Nucleation of superconductivity at a surface in a stepped magnetic field

The linearized Ginzburg–Landau operator H = −∂²/∂x² + (−i∂/∂y − A(x))² + V(x) acts in the continuum half-plane, with ∂ψ/∂x = 0 at x = 0. The field B = A′ is 0 for 0 < x < 1, 2 for 1 < x < 2 and 1 for x > 2, and A(0) = 0. V is −0.5 for 0 < x < 1 and 0.5 for 1 < x < 2, and otherwise 0. Enclose E, the bottom of the spectrum.

Bounds are rounded outwards (lower ones down, upper ones up), and the least values of G and the parabolas' minima are rounded down. Gaps come from the printed numbers.

Here A = 0, 2x − 2 and x in turn. For ψ = e^(iky)f(x), the potential for f is (A − k)² + V, with lowest level E(k).

From above, take f = 8 − 2x − x² on 0 < x < 2, and 0 elsewhere.
x | ∫f² | ∫f′² | ∫Af² | ∫A²f²
0 to 1 | 226/5 | 28/3 | 0 | 0
1 to 2 | 46/5 | 76/3 | 73/15 | 424/105
The best k is ⟨A⟩ ≈ 0.0895, with energy 0.6373 + 0.0742 − 0.0080 − 0.3309 (the last from V), so E ≤ 0.373.

At k = 0.1, for any continuous F, expanding ∫(f′ + Ff)² ≥ 0 bounds E(k) by the least of G = F′ − F² + (A − 0.1)² + V.
x | F | G | least
0 to 0.25 | 0.64x | 0.15 − 0.4096x² | 0.124
0.25 to 0.5 | −0.02 + 0.72x | 0.2296 + 0.0288x − 0.5184x² | 0.114
0.5 to 0.75 | −0.14 + 0.96x | 0.4504 + 0.2688x − 0.9216x² | 0.133
0.75 to 1 | −0.59 + 1.56x | 0.7219 + 1.8408x − 2.4336x² | 0.129
1 to 1.25 | 0.09 + 0.88x | 5.7819 − 8.5584x + 3.2256x² | 0.123
1.25 to 1.5 | 0.04 + 0.92x | 5.8284 − 8.4736x + 3.1536x² | 0.136
1.5 to 1.75 | 0.16 + 0.84x | 5.7244 − 8.6688x + 3.2944x² | 0.133
1.75 to 2 | 1.07 + 0.32x | 4.0851 − 9.0848x + 3.8976x² | 0.123
above 2 | −0.29 + x | 0.9259 + 0.38x | 1.685
The boundary term has the right sign, as F(0) = 0 ≥ 0, so E(0.1) ≥ 0.114, against an uncertified estimate of 0.248.

Outside −2.5 ≤ k ≤ 4.5, |A − k| ≥ 2.5 for 0 ≤ x ≤ 2. Any zero of A − k then has 2.5 magnetic lengths of uniform field on each side. Cut out with Neumann ends, that oscillator starts above 0.98|B|, and the potential is higher everywhere else, so E(k) ≥ 0.98. In between, E(k) − k² is a minimum of functions linear in k, so it's concave and lies above its chords. Fine step potentials bound E(k) at each node:
k | E(k) ≥ | parabola below E back to the last node (rounded) | its minimum
−2.5 | 6.780 | – | –
0.1 | 0.248 | k² − 0.1123k + 0.2492 | 0.246 at 0.06
0.3 | 0.281 | k² − 0.2350k + 0.2615 | 0.247 at 0.12
1 | 0.904 | k² − 0.4100k + 0.3140 | 0.281 at 0.3
2.7 | 1.155 | k² − 3.5524k + 3.4564 | 0.301 at 1.78
4.5 | 1.000 | k² − 7.2861k + 13.5375 | 0.265 at 3.64
The weakest stretch, −2.5 to 0.1, gives E ≥ 0.246.

Finite elements at k = 0.107 give E ≤ 0.247992. Adding nodes where the bound is weakest, with each E(k) bounded to five places:
nodes | weakest k | lower | gap/max abs(B) | seconds
2 | 1.41 | −8.6 | 4.4 | 0.4
4 | 0.09 | 0.07 | 0.089 | 0.7
7 | 0.12 | 0.24774 | 1.3e-4 | 1
9 | 0.11 | 0.247941 | 2.6e-5 | 1
With 9 nodes, the parabolas stay above the unrounded upper bound outside [0.1, 0.14], so any minimizing k lies there.

At k = 0.107, ⟨x⟩ ≈ 0.59, ⟨(A − k)²⟩ ≈ 0.104 and E″ ≈ 1.8, and the regions hold 0.8292, 0.1661 and 0.0047 of the state (uncertified). The band dips at least 0.752 below the bulk Landau level 1.